Lower bounds from spin-reflection positivity for the phenalenyl radical in the Pariser–Parr–Pople model

The molecule is C₁₃H₉, with the SMILES [CH]1C=Cc2cccc3cccc1c23. Its 13 carbons, numbered in that order, have one π orbital each, and the 15 bonds are 1–2–…–13, 1–12, 4–13 and 8–13. The Hamiltonian is H = −t Σ hᵢⱼ + U Σ nᵢ↑nᵢ↓ + Σ Vᵢⱼ(nᵢ − 1)(nⱼ − 1), where hᵢⱼ = Σσ (c†ᵢσ cⱼσ + h.c.) hops along a bond. Here t = 2.4 eV and U = 8 eV. The geometry is idealized as flat, with bonds of 1.4 Å and regular rings. The last sum has each pair of atoms once. At r Å apart, Vᵢⱼ is the screened form U/(2√(1 + 0.6117r²)) rounded to 0.01 eV, which at the shortest distances gives 2.70 eV at 1.40 Å, 1.87 eV at 2.42 Å and 1.66 eV at 2.80 Å.

E(M) is the lowest energy of this finite lattice model with 13 π electrons and Sᶻ = M, that is, with total spin at least M. We certify these energies and the spin gap.

Bounds are rounded outwards (lower ones down, upper ones up), unless marked ≈. Differences and percentages come from the printed numbers, and errors marked < are rounded up.

Atoms 1, 3, 5, 7, 9, 11 and 13 form one sublattice, against six in the other, and we start from half the difference, M = 1/2. Exchange particles and holes for the down spins, with a sign on one sublattice. A state becomes a 1716×1716 matrix W, indexed by the occupations a of seven up electrons and b of seven down holes. H acts as L(W) = TW + WT + D∘W, where T is the spinless hopping, ∘ multiplies entries, and D(a, b) = ½Σᵢⱼ Vᵢⱼ(aᵢ − bᵢ)(aⱼ − bⱼ) with Vᵢᵢ = 8 eV. Moving one electron from atom 1 to 2 costs D = 8 − 2.7 = 5.3 eV. The matrix V has no eigenvalue below 4.54 eV, so the cross term −a·Vb is minus a Gram matrix.

Replacing a Hermitian W by |W| can't raise that term and changes no other, so some lowest state has W₀ ⪰ 0 (Lieb). If W ≻ 0 and L(W) ⪰ eW, then E(1/2) tr(W₀W) = tr(W₀L(W)) ≥ e tr(W₀W). This matrix form of Barta's bound needs only 1716×1716 factorizations for 2,944,656 amplitudes. The Hückel levels are ±5.879, ±4.157 (twice), ±2.400 (three times) and 0 eV. W = 1 has L(W) = 2T, so the lowest seven give e ≈ 2×(−21.393) = −42.786 eV. The best determinant found gives −25.62315 eV and a converged Lanczos vector −27.79969 eV. Errors below are measured from the latter, as shares of the correlation energy between the two, 2.17654 eV.

The matrix exp(−βT) is a projected spin-density-wave state, and multiplying its entries by exp(−gD), a Jastrow factor, keeps it positive (β and g are in 1/eV). With tr W² = 1 and δ = 10⁻⁷ added to the diagonal, the largest e and the Rayleigh quotient bracket E(1/2) (a dash is below −100):

β | g = 0 | g = 0.05 | g = 0.07
0.4 | [–, −25.9] | [−29.3, −26.1] | [−29.5, −25.7]
0.7 | [–, −25.7] | [−48, −27.43] | [−34.8, −27.53]
2 | [–, −25.1] | [–, −27.20] | [–, −27.48]

The best lower bound here, at β = 0.4 and g = 0.05, errs by 69%, and the best upper bound, at β = 0.7 and g = 0.07, by 12%. Lanczos vectors grown from W = 1 needn't be positive, so δ is tuned for their lower bounds.

steps | least eigenvalue of W | δ | E(1/2) ≥ | error | E(1/2) ≤ | error
8 | −0.01 | 0.1 | −30.31 | 115% | −26.824 | 45%
16 | −7×10⁻⁴ | 0.003 | −31.31 | 161% | −27.7941 | 0.26%
32 | −6×10⁻⁷ | 3×10⁻⁶ | −27.8079 | 0.38% | −27.79969 | <0.0005%

After 75 Lanczos steps, W's eigenvalues begin 0.890, 0.171, 0.169, 0.169 and 0.127. With δ = 10⁻⁹ it proves −27.79970 ≤ E(1/2) ≤ −27.79969 eV, in 50 s. Other sectors go the same way.

M | size of W | free electrons | E(M) ≥ | E(M) ≤ | E(M) − E(M − 1)
1/2 | 1716 | −42.786 | −27.7997 | −27.7996 | –
3/2 | 1287 | −37.986 | −24.8084 | −24.8082 | [2.9912, 2.9915]
5/2 | 715 | −33.186 | −21.4016 | −21.4014 | [3.4066, 3.4070]
7/2 | 286 | −28.386 | −17.6052 | −17.6051 | [3.7962, 3.7965]
9/2 | 78 | −20.072 | −12.6168 | −12.6167 | [4.9883, 4.9885]
11/2 | 13 | −11.758 | −7.2494 | −7.2493 | [5.3673, 5.3675]
13/2 | 1 | 0.000 | 0.0000 | 0.0000 | [7.2493, 7.2494]

So the ground state is a doublet, and the lowest state of higher spin is 2.9912 to 2.9915 eV above it, against 4.800 eV for free electrons.